Moment hierarchy for the spin-1 Heisenberg model on a bond-depleted square lattice, J = (0.3, 0.5, 0.5, 1)

Spins 1 sit on an infinite square lattice with 1/6 of its bonds removed. Its 2D cell has six sites (A1, A2, B1 to B4), and A2(1,0) is A2 shifted by (1,0) cells. Each cell's ten bonds form four symmetry classes:
class 1, J₁ = 0.3: B1–B3, B2–B4 (making dimers)
class 2, J₂ = 0.5: A1–A2, A1–A2(1,0) (making chains)
class 3, J₃ = 0.5: A1–B1, A1–B2, A2–B3(−1,0), A2–B4 (making three-site paths)
class 4, J₄ = 1: B1–B2(0,−1), B3–B4(1,−1) (making dimers)
H = Σ J Sᵢ·Sⱼ counts each bond once, with ħ = 1. Bound the ground-state energy per site, e.

Bounds and proved ranges are rounded outwards (lower ends down, upper ends up). Gaps and percentages come from the printed numbers.

Let c₁, c₂, c₃, c₄ be the means of ⟨S·S⟩ over each class. Then e = 0.1 c₁ + (1/6)c₂ + (1/3)c₃ + (1/3)c₄. Squares give a first bound. Their four-spin terms cancel by S×S = iS, and an unbonded pair is given its extreme S·S.
Let S be A1's spin, and L₂ the sum over A2, A2(1,0) and L₃ the sum over B1, B2. For U = −4.36 S − L₂ − 0.73 L₃ + iS×(L₂ + 0.73 L₃) and V = 4.36 + S·(L₂ + 0.73 L₃),
  0 ≤ U†·U + V² = 57.0288 + 23.16 S·L₂ + 17.4981 S·L₃ + 3L₂² + 4.38 L₂·L₃ + 1.5987 L₃².
On average S·L₂ = 2c₂, S·L₃ = 2c₃, L₂² ≤ 6, L₂·L₃ ≤ 4 and L₃² ≤ 6, so 46.32 c₂ + 34.9962 c₃ ≥ −102.141.
Let S be B1's spin, and L₁ the spin of B3, L₃ the spin of A1 and L₄ the spin of B2(0,−1). For U = −2.62 S − 0.26 L₁ − 0.56 L₃ − L₄ + iS×(0.26 L₁ + 0.56 L₃ + L₄) and V = 2.62 + S·(0.26 L₁ + 0.56 L₃ + L₄),
  0 ≤ U†·U + V² = 20.5932 + 3.8844 S·L₁ + 7.8624 S·L₃ + 12.72 S·L₄ + 0.2028 L₁² + 0.8736 L₁·L₃ + 1.56 L₁·L₄ + 0.9408 L₃² + 3.36 L₃·L₄ + 3L₄².
On average S·L₁ = c₁, S·L₃ = c₃, S·L₄ = c₄, L₁² = 2, L₁·L₃ ≤ 1, L₁·L₄ ≤ 1, L₃² = 2, L₃·L₄ ≤ 1 and L₄² = 2, so 3.8844 c₁ + 7.8624 c₃ + 12.72 c₄ ≥ −34.674.
Multiplying by 0.003598 and 0.02621 and adding gives e ≥ −1.27631 + R, with the remainder R = −0.00182 c₁ + 0.000008 c₂ + 0.00135 c₃ − 0.00006 c₄ (rounded away from zero). Since c₁ ≤ 1, c₂ ≥ −2, c₃ ≥ −2 and c₄ ≤ 1, R ≥ −0.0046. So e ≥ −1.2810.

Any state bounds e from above. These repeat a unit along the given cell vectors, perhaps with commuting or disjoint gates on top, so that interval arithmetic can evaluate them on the infinite lattice.
optimized unit | repeated by | e ≤
twelve unentangled spins | (1,0) (0,2) | −0.9333
twelve spins with 20 commuting gates exp(−iθSᶻSᶻ), one a bond, in local axes | (1,0) (0,2) | −1.1200
one 10-site, one 8-site and one 6-site cluster | (1,0) (0,4) | −1.1138
two 10-site and one 4-site cluster joined by seven 3-site and one 2-site gate | (2,0) (1,−2) | −1.1448

The matrix ⟨P†Q⟩ over any list of operators is positive semidefinite in every state. A ground state averaged over symmetries keeps its energy, so entries can be equated under translations and 4 point operations, and many vanish or coincide by spin symmetries and time reversal. Optimizing over the remaining entries, or moments, is a semidefinite program, whose dual certificate is verified in interval arithmetic. Lists are centred on A1 and B1, with 1 included, and reach is the sum of an operator's sites' distances from the centre, in bonds. For example, with A1, A2, B1 as sites 0 to 2, the matrix's real part, summed over components, includes
P \ Q | S₀ | S₁ | S₂ | iS₀×S₁ | iS₀×S₂
S₀ | 2 | c₂ | c₃ | −c₂ | −c₃
S₁ | c₂ | 2 | ⟨S₁·S₂⟩ | c₂ | 0
S₂ | c₃ | ⟨S₁·S₂⟩ | 2 | 0 | c₃
iS₀×S₁ | −c₂ | c₂ | 0 | 4 − c₂ − ⟨(S₀·S₁)²⟩ | 2⟨S₁·S₂⟩ − Re⟨(S₀·S₁)(S₀·S₂)⟩
iS₀×S₂ | −c₃ | 0 | c₃ | 2⟨S₁·S₂⟩ − Re⟨(S₀·S₁)(S₀·S₂)⟩ | 4 − c₃ − ⟨(S₀·S₂)²⟩

rung | operators added (how many at each centre) | moments | e ≥ | relative gap to −1.1448 | uncertified c₁, c₂, c₃, c₄ | seconds
1 | Sᵢ to reach 1 (5+4) | 10 | −1.8667 | 63% | −2.00, −2.00, −2.00, −2.00 | <0.1
2 | Sᵢ to reach 4 (41+34) | 126 | −1.8667 | 63% | −2.00, −2.00, −2.00, −2.00 | <0.1
3 | Sᵢ·Sⱼ on bonds to reach 3 (14+10) | 180 | −1.8667 | 63% | −2.00, −2.00, −2.00, −2.00 | <0.1
4 | Sᵢ×Sⱼ on bonds to reach 5 (30+24) | 427 | −1.2074 | 5.5% | −0.91, −1.20, −1.14, −1.61 | 0.2
5 | rank-2 SᵢSⱼ on bonds to reach 3 (14+10) | 427 | −1.2074 | 5.5% | −0.91, −1.20, −1.14, −1.61 | 0.3
6 | products of spins two steps apart to reach 2 (42+27) | 949 | −1.1917 | 4.1% | −0.89, −1.17, −1.13, −1.59 | 0.9
7 | three-spin products to reach 2 (24+12) | 1317 | −1.1893 | 3.9% | −0.89, −1.18, −1.12, −1.59 | 2
8 | Sᵢ to reach 6 (85+77); Sᵢ·Sⱼ on bonds to reach 9 (84+71); Sᵢ×Sⱼ on bonds to reach 7 (54+44); rank-2 SᵢSⱼ on bonds to reach 7 (54+44); three-spin products to reach 4 (72+44) | 4482 | −1.1813 | 3.2% | −0.88, −1.17, −1.11, −1.59 | 32
Rank 2 is the symmetric traceless part of the tensor product, and pairs two steps apart get all three products. Three-spin products live on connected triples, as Sᵢ(Sⱼ·Sₖ) and Sᵢ·(Sⱼ×Sₖ). The levels of a two-arm star require 2c₂ ≥ −3, but rungs 1, 2 and 3 have −4.00, −4.00 and −4.00. Rung 4 has −2.40.

Starting from rung 7's −1.1893, each group of operators is either dropped or extended by one shell, and the extensions' gains were used to choose rung 8:
operators | e ≥ if dropped | next reach (how many) | moments | e ≥ if extended
Sᵢ | −1.2414 | 5 (61+53) | 1736 | −1.1872
Sᵢ·Sⱼ on bonds | −1.2000 | 5 (30+24) | 1503 | −1.1889
Sᵢ×Sⱼ on bonds | −1.2284 | 7 (54+44) | 1837 | −1.1856
rank-2 SᵢSⱼ on bonds | −1.1893 | 5 (30+24) | 1503 | −1.1893
products of spins two steps apart | −1.1977 | 4 (120+90) | 2382 | −1.1875
three-spin products | −1.1917 | 3 (64+40) | 1943 | −1.1864
Dropping Sᵢ costs most, 0.0521 or 117% of that rung's gap. Of the extensions that were run, that of Sᵢ×Sⱼ on bonds gains most, 0.0037 or 8.3% of that rung's gap.

Rung 8 raises the −1.2810 worked out above to −1.1813, with a separate certificate that isn't printed. So −1.1813 ≤ e ≤ −1.1448, which is 0.2115 to 0.2480 below the unentangled state's −0.9333. Quantum Monte Carlo on 960 sites at temperature 1/20 gives an uncertified −1.1627 ± 0.0003, 51% of the way from the lower bound to the upper. Minimizing and maximizing a mean under rung 7 and e ≤ −1.1448 bounds it too.
symmetry-averaged mean | rung 8, uncertified | best trial state | proved range
c₁ | −0.875 | −0.813 | −1.339 to −0.298
c₂ | −1.166 | −1.111 | −1.372 to −0.771
c₃ | −1.110 | −1.067 | not run
c₄ | −1.588 | −1.568 | −1.826 to −1.251
S·S on A1–B3 (2 steps) | 0.794 | not run | 0.454 to 0.970
S·S on A1–B3(−1,0) (2 steps) | 0.763 | not run | 0.391 to 0.960
S·S on A1–B1(1,0) (3 steps) | −0.697 | not run | −1.165 to 0.149
S·S on A1–B1(−1,0) (3 steps) | −0.707 | not run | not run
S·S on A1–B1(1,1) (4 steps) | 0.677 | not run | not run

At other values of the spin S, rung 7 and a state with commuting gates, its repeating unit and angles chosen afresh for each row, give these bounds, beside the rung's uncertified means, all divided by S²:
S | e/S² ≥ | e/S² ≤ | relative gap | c₁ | c₂ | c₃ | c₄ | S·S on A1–B3
1/2 | −1.5040 | −1.3917 | 8.1% | −0.64 | −1.50 | −1.12 | −2.45 | 0.63
3/2 | −1.0957 | −1.0526 | 4.1% | −0.95 | −1.11 | −1.09 | −1.36 | 0.88
2 | −1.0520 | −1.0211 | 3.0% | −0.97 | −1.08 | −1.07 | −1.26 | 0.91
5/2 | −1.0267 | −1.0027 | 2.4% | −0.98 | −1.06 | −1.05 | −1.20 | 0.93
3 | −1.0103 | −0.9907 | 2.0% | −0.98 | −1.05 | −1.04 | −1.17 | 0.94